Ground-state bootstrap of a Fermi–Pasta–Ulam–Tsingou chain with fixed ends

On the whole of ℝ³, with ħ = 1, H = ½(p_x² + p_y² + p_z²) + V and
  V = −[x² + (y − x)² + (z − y)² + z²] + 0.5[x³ + (y − x)³ + (z − y)³ − z³] + [x⁴ + (y − x)⁴ + (z − y)⁴ + z⁴].
Bound the ground energy E₀ on both sides.

Bounds, including derived ones, are rounded outwards (lower ones down, upper ones up). Widths and growth factors come from the printed numbers.

Expanded, V = 2x⁴ − 4x³y + 6x²y² − 4xy³ + 2y⁴ − 4y³z + 6y²z² − 4yz³ + 2z⁴ + 1.5x²y − 1.5xy² + 1.5y²z − 1.5yz² − 2x² + 2xy − 2y² + 2yz − 2z². The ground state is invariant under (x, y, z) → (−z, −y, −x). The partial derivatives of V are
  V_x = 8x³ − 12x²y + 12xy² − 4y³ + 3xy − 1.5y² − 4x + 2y
  V_y = −4x³ + 12x²y − 12xy² + 8y³ − 12y²z + 12yz² − 4z³ + 1.5x² − 3xy + 3yz − 1.5z² + 2x − 4y + 2z
  V_z = −4y³ + 12y²z − 12yz² + 8z³ + 1.5y² − 3yz + 2y − 4z
Stationarity, ⟨[H, O]⟩ = 0, gives
  O = xp_x: ⟨p_x²⟩ = 8⟨x⁴⟩ − 12⟨x³y⟩ + 12⟨x²y²⟩ − 4⟨xy³⟩ + 3⟨x²y⟩ − 1.5⟨xy²⟩ − 4⟨x²⟩ + 2⟨xy⟩
  O = yp_y: ⟨p_y²⟩ = −4⟨x³y⟩ + 12⟨x²y²⟩ − 12⟨xy³⟩ + 8⟨y⁴⟩ − 12⟨y³z⟩ + 12⟨y²z²⟩ − 4⟨yz³⟩ + 1.5⟨x²y⟩ − 3⟨xy²⟩ + 3⟨y²z⟩ − 1.5⟨yz²⟩ + 2⟨xy⟩ − 4⟨y²⟩ + 2⟨yz⟩
  O = p_x: 8⟨x³⟩ − 12⟨x²y⟩ + 12⟨xy²⟩ − 4⟨y³⟩ + 3⟨xy⟩ − 1.5⟨y²⟩ − 4⟨x⟩ + 2⟨y⟩ = 0
  O = xp_y − yp_x: −4⟨x⁴⟩ + 4⟨x³y⟩ − 4⟨xy³⟩ − 12⟨xy²z⟩ + 12⟨xyz²⟩ − 4⟨xz³⟩ + 4⟨y⁴⟩ + 1.5⟨x³⟩ − 3⟨x²y⟩ − 3⟨xy²⟩ + 3⟨xyz⟩ − 1.5⟨xz²⟩ + 1.5⟨y³⟩ + 2⟨x²⟩ + 2⟨xz⟩ − 2⟨y²⟩ = 0
  O = yp_z − zp_y: 4⟨x³z⟩ − 12⟨x²yz⟩ + 12⟨xy²z⟩ − 4⟨y⁴⟩ + 4⟨y³z⟩ − 4⟨yz³⟩ + 4⟨z⁴⟩ − 1.5⟨x²z⟩ + 3⟨xyz⟩ + 1.5⟨y³⟩ − 3⟨y²z⟩ − 3⟨yz²⟩ + 1.5⟨z³⟩ − 2⟨xz⟩ + 2⟨y²⟩ − 2⟨z²⟩ = 0
So E₀ = ⟨ε⟩, with ε = 6x⁴ − 12x³y + 18x²y² − 12xy³ + 6y⁴ − 12y³z + 18y²z² − 12yz³ + 6z⁴ + 3.75x²y − 3.75xy² + 3.75y²z − 3.75yz² − 4x² + 4xy − 4y² + 4yz − 4z².

Every state has ⟨O†O⟩ ≥ 0, and the ground state also has ⟨O†[H, O]⟩ ≥ 0, as O cannot lower its energy. For O = ∂_x + W, with a polynomial W, these are ⟨P⟩ ≥ 0 and ⟨N⟩ ≥ 0, where
  P = xV_x + W² − W_x, N = ½V_xx − 2WV_x + 0.5|∇W|², and likewise in the other variables.

From below:
  O = ∂_x − 0.1 + x − 0.4y − 0.1z + 0.3x² + 0.6xy + 0.1xz − 0.4y² + 0.2yz − 0.2z²: P₁ = 8.09x⁴ − 11.64x³y + 0.06x³z + 12.12x²y² + 0.24x²yz − 0.11x²z² − 4.48xy³ + 0.16xy²z − 0.2xyz² − 0.04xz³ + 0.16y⁴ − 0.16y³z + 0.2y²z² − 0.08yz³ + 0.04z⁴ + 0.6x³ + 3.96x²y + 0.14x²z − 2.78xy² + 0.2xyz − 0.42xz² + 0.32y³ − 0.08y²z + 0.12yz² + 0.04z³ − 3.06x² + 1.08xy − 0.22xz + 0.24y² + 0.04yz + 0.05z² − 0.8x − 0.52y − 0.08z − 0.99
  O = ∂_y − 0.4x + 1.2y − 0.4z + 0.6x² − 0.6xy + 0.6yz − 0.6z²: P₂ = 0.36x⁴ − 4.72x³y + 12.36x²y² + 0.72x²yz − 0.72x²z² − 12xy³ − 0.72xy²z + 0.72xyz² + 8y⁴ − 12y³z + 12.36y²z² − 4.72yz³ + 0.36z⁴ − 0.48x³ + 3.42x²y − 0.48x²z − 4.44xy² + 0.48xz² + 4.44y²z − 3.42yz² + 0.48z³ + 0.16x² + 1.04xy + 0.32xz − 2.56y² + 1.04yz + 0.16z² + 0.6x − 0.6z − 1.2
  O = ∂_z + 0.1 − 0.1x − 0.4y + z + 0.2x² − 0.2xy − 0.1xz + 0.4y² − 0.6yz − 0.3z²: P₃ = 0.04x⁴ − 0.08x³y − 0.04x³z + 0.2x²y² − 0.2x²yz − 0.11x²z² − 0.16xy³ + 0.16xy²z + 0.24xyz² + 0.06xz³ + 0.16y⁴ − 4.48y³z + 12.12y²z² − 11.64yz³ + 8.09z⁴ − 0.04x³ − 0.12x²y + 0.42x²z + 0.08xy² − 0.2xyz − 0.14xz² − 0.32y³ + 2.78y²z − 3.96yz² − 0.6z³ + 0.05x² + 0.04xy − 0.22xz + 0.24y² + 1.08yz − 3.06z² + 0.08x + 0.52y + 0.8z − 0.99
  ε − 0.5P₁ − 0.5P₂ − 0.5P₃ = 1.755x⁴ − 3.78x³y − 0.01x³z + 5.66x²y² − 0.38x²yz + 0.47x²z² − 3.68xy³ + 0.2xy²z − 0.38xyz² − 0.01xz³ + 1.84y⁴ − 3.68y³z + 5.66y²z² − 3.78yz³ + 1.755z⁴ − 0.04x³ + 0.12x²y − 0.04x²z − 0.18xy² + 0.04xz² + 0.18y²z − 0.12yz² + 0.04z³ − 2.575x² + 2.92xy + 0.06xz − 2.96y² + 2.92yz − 2.575z² + 0.06x − 0.06z + 1.59
This is −0.26 plus a sum of squares, whose exact Gram matrix has size 9.
Hence E₀ ≥ −0.26.

From above:
  O = ∂_x + 4.2x − 0.1y − 0.1z: N₄ = −67.2x⁴ + 102.4x³y + 1.6x³z − 103.2x²y² − 2.4x²yz + 36xy³ + 2.4xy²z − 0.8y⁴ − 0.8y³z − 25.2x²y + 13.2xy² + 0.6xyz − 0.3y³ − 0.3y²z + 45.6x² − 29.6xy − 0.8xz + 6.4y² + 0.4yz + 1.5y + 6.83
  O = ∂_y − 0.1x + 4.6y − 0.1z: N₅ = −0.8x⁴ + 39.2x³y − 0.8x³z − 112.8x²y² + 2.4x²yz + 112xy³ − 4.8xy²z + 2.4xyz² − 0.8xz³ − 73.6y⁴ + 112y³z − 112.8y²z² + 39.2yz³ − 0.8z⁴ + 0.3x³ − 14.4x²y + 0.3x²z + 27.6xy² − 0.3xz² − 27.6y²z + 14.4yz² − 0.3z³ + 6.4x² − 31.2xy + 0.8xz + 48.8y² − 31.2yz + 6.4z² − 1.5x + 1.5z + 8.59
  O = ∂_z − 0.1x − 0.1y + 4.2z: N₆ = −0.8xy³ + 2.4xy²z − 2.4xyz² + 1.6xz³ − 0.8y⁴ + 36y³z − 103.2y²z² + 102.4yz³ − 67.2z⁴ + 0.3xy² − 0.6xyz + 0.3y³ − 13.2y²z + 25.2yz² + 0.4xy − 0.8xz + 6.4y² − 29.6yz + 45.6z² − 1.5y + 6.83
  −ε − 0.1N₄ − 0.09N₅ − 0.1N₆ = 0.792x⁴ − 1.768x³y − 0.088x³z + 2.472x²y² + 0.024x²yz − 1.6xy³ − 0.048xy²z + 0.024xyz² − 0.088xz³ + 0.784y⁴ − 1.6y³z + 2.472y²z² − 1.768yz³ + 0.792z⁴ − 0.027x³ + 0.066x²y − 0.027x²z − 0.084xy² + 0.027xz² + 0.084y²z − 0.066yz² + 0.027z³ − 1.136x² + 1.728xy + 0.088xz − 1.672y² + 1.728yz − 1.136z² + 0.135x − 0.135z − 2.1391
This is −3.24 plus a sum of squares, whose exact Gram matrix has size 9.
Hence E₀ ≤ 3.24.

Give weight 1 to x, y and z and weight 2 to each momentum. Both conditions, for all O up to a total weight, and stationarity, for products of two such O, form a semidefinite program in the moments. Its least and greatest ⟨H⟩ bound E₀, and its duals are checked exactly. The width between the bounds is relative to the zero-point energy, E₀ − min V ≈ 2.41.

constraints | free moments | lower | upper | width | seconds
⟨V⟩ with position moments only | 18 | −1.1290 | none | — | 0.03
weight 2, without ⟨O†[H, O]⟩ ≥ 0 | 16 | −0.10 | none | — | 0.04
weight 2 (13 operators) | 24 | −0.10 | 2.74 | 1.2 | 0.07
weight 3 (32 operators) | 68 | 1.377 | 1.71 | 0.14 | 0.5
weight 4 (71 operators) | 135 | 1.40692 | 1.418 | 0.0046 | 4
weight 5 (140 operators) | 274 | 1.4074057 | 1.407477 | 3.0×10⁻⁵ | 66

Trial states give E₀ ≤ 1.73 (Hartree product) and E₀ ≤ 1.4074108 (24 oscillator states a variable). The bootstrap's upper bound passes the first at weight 3.

With constraints left out at weight 3, each bound's distance from the opposite end of the best interval, [1.4074057, 1.4074108], grows by the factor in brackets:

restriction | lower | upper
no O above weight 2 mixes three variables | 1.375 (×1.1) | 1.71 (×1.0)
⟨O†[H, O]⟩ ≥ 0 only to weight 2, stationarity kept | −0.10 (×50) | 2.74 (×4.4)
⟨O†O⟩ only to weight 2 | −0.10 (×50) | 2.71 (×4.3)
no O of weight 3 acts on x or z | 0.06 (×44) | 2.69 (×4.2)
no O of weight 3 acts on y | 0.70 (×23) | 2.45 (×3.4)

The same constraints bound other means. The further columns are uncertified.

mean of | certified at weight 3 | a loose optimum at weight 2, without ⟨O†[H, O]⟩ ≥ 0 | Hartree product state
x | [−0.04, 0.11] | 0.012 | 0.082
x² | [0.300, 0.389] | 0.60 | 0.26
y² | [0.29, 0.45] | 0.61 | 0.20
xy | [0.091, 0.191] | 0.26 | 0 within 10⁻⁴
xz | [0.006, 0.13] | 0.15 | −0.0067
x⁴ | [0.268, 0.359] | 0.37 | 0.18
p_x² | [0.93, 1.13] | 0.51 | 1.01

The covariance of x and y is in [0.091, 0.191], so they are correlated. The variance of y is at least 0.29, so the dipole sum rule makes its polarizability at least 4 × 0.29² ≥ 0.336. The harmonic approximation min V + ½Σω, with min V ≈ −1 and ω ≈ 1.57, 2.83, 3.05, gives 2.725, which is provably too high.